Lattice gas on the trillium lattice, with V₁, V₂, V₃ and W

The infinite trillium lattice has sites (2,1,−1), (0,0,0), (−1,2,1), (1,−1,2), repeated with periods (4,0,0), (0,4,0) and (0,0,4), with metric R² = x² + y² + z². Each site has an occupation n = 0 or 1, and H = Σ V nᵢnⱼ + Σ W nᵢnⱼnₖ, counting each pair once, with couplings labelled by symmetry class. W acts on every image of the triangle (2,1,−1), (0,0,0), (−1,2,1) (6 per site).

class | R² | example | pairs per site
1 | 6 | (2,1,−1) to (0,0,0) | 3
2 | 14 | (0,0,0) to (3,2,1) | 6
3 | 16 | (0,0,0) to (4,0,0) | 3

Bound the least energy per site E₀ at each density θ from 0 to 1/3, for (V₁, V₂, V₃, W) = (10, −1, 4, 1).

With spatial averages θ = ⟨n⟩, P = ⟨nᵢnⱼ⟩ and T = ⟨nᵢnⱼnₖ⟩, the energy per site is E = 3V₁P₁ + 6V₂P₂ + 3V₃P₃ + 6WT. An inequality that holds in every state of a small cluster can be averaged over all the cluster's symmetry images. That makes it a linear constraint on these moments in any configuration, periodic or not. Below, a, b, c, … are the values on a cluster's sites, in order, and brackets give the classes of their pairs. Coexisting domains of two structures attain the chord between their points (θ, E). Kanamori's method proves a chord to be E₀ by writing E minus the chord as a sum of nonnegative terms.

For (10, −1, 4, 1), E = 30P₁ − 6P₂ + 12P₃ + 6T. A search of periodic cells suggests these structures, with moments (θ, P₁, P₂, P₃, T):
I: the empty lattice; (0, 0, 0, 0, 0); E = 0
II: particles only where 2x + 2y + z ≡ 0, 1, 11 mod 12 (12-site cell, space group P3₂21); (1/4, 0, 1/12, 0, 0); E = −1/2
III: particles only at (2,1,−5), (1,3,−2), (0,0,0), (0,12,0), (−5,−2,1), (3,2,1), (1,−9,2), (1,−1,2), (−2,1,3), with periods (4,0,4), (0,4,4), (8,8,−8) (24-site cell, space group P3₁21); (3/8, 1/12, 1/6, 0, 0); E = 3/2

On the tetrahedron a (0,0,0), b (3,2,1), c (1,3,2), d (2,1,3) [bc, bd, cd in class 1; ab, ac, ad in 2], the integer N = b+c+d−a has ⟨N⟩ = 2θ and ⟨N²⟩ = 4θ + 6P₁ − 6P₂, so N(N−1) ≥ 0 gives L₁ = θ + 3P₁ − 3P₂ ≥ 0.
Chord I–II is exact, as E + 2θ = 2L₁ + 24P₁ + 12P₃ + 6T ≥ 0.
On the tetrahedron a (2,1,−1), b (0,0,0), c (4,0,0), d (3,2,1) [ab, ac, ad, cd in 1; bd in 2; bc in 3], N = a+b+c+d has ⟨N⟩ = 4θ and ⟨N²⟩ = 4θ + 8P₁ + 2P₂ + 2P₃, so (N−1)(N−2) ≥ 0 gives L₂ = 1 − 4θ + 4P₁ + P₂ + P₃ ≥ 0.
On a (2,1,−1), b (0,0,0), c (4,0,0), d (4,4,0), e (3,2,1), f (1,−1,2), g (1,3,2), k (5,3,2), l (2,1,3), add these lines, whose means follow the arrows:
  3(b + f) − (c + g) − 4(a + d + k + l) − 6e → −18θ
  5(ac + gl) + 4(ae + ce + de + eg + ek + el) + 3(ab + fl) + 2dk − 6bf → 36P₁
  2(ad + ck + dg + kl) − (ag + cl) − 3(af + bl) − 6(bg + cf) → −12P₂
  6(bc + fg) + 2(al + cd + gk) → 18P₃
  2(ak + dl) − 4cg → 0, in a further class 4, with R² = 22
  −2(ade + aeg + cek + cel + deg + ekl) → −12T
Over 2⁹ states the least sum is −6, so L₃ = 1 − 3θ + 6P₁ − 2P₂ + 3P₃ − 2T ≥ 0.
On the sites of L₃, add:
  −2(c + d + g + k) − 5(a + l) − 6e → −24θ
  5(ae + ce + eg + el) + 4(ac + gl) + 3(ab + fl) + 2(de + ek) + dk → 39P₁
  ad + ag + ck + cl + dg + kl − 3(bg + cf) → 0, in class 2
  4al + 3(bc + fg) + cd + gk → 12P₃
  ak + dl − 2cg → 0, in class 4
  −(ade + cek + deg + ekl) − 3(abf + bfl) − 4(aeg + cel) → −18T
Over 2⁹ states the least sum is −6, so L₄ = 2 − 8θ + 13P₁ + 4P₃ − 6T ≥ 0.
Chord II–III is not proved: E − (16θ − 52/11) = (3/11)L₁ + (1/11)L₂ + (29/11)L₃ + L₄ + (190/11)T ≥ 0 falls 5/22 short, at moments (4/11, 2/33, 2/11, 1/33, 0) for which no structure was found.

A linear program at fixed θ also bounds E₀, starting from the range that the one-site moment leaves each term alone (Fréchet's inequalities). The table gives its bound at the θ of II as larger clusters are admitted, and the gap there, relative to the 91/32 by which II beats a random arrangement with the same θ, which has E = 75/32.

θ | 1/4 | gap
each term alone (Fréchet) | −3/2 | 35%
plus L on ≤ 4 sites | −1/2 | 0
plus L on ≤ 9 sites | −1/2 | 0

The searches whose results were kept took 0.5 s, with candidate clusters and inequalities already listed.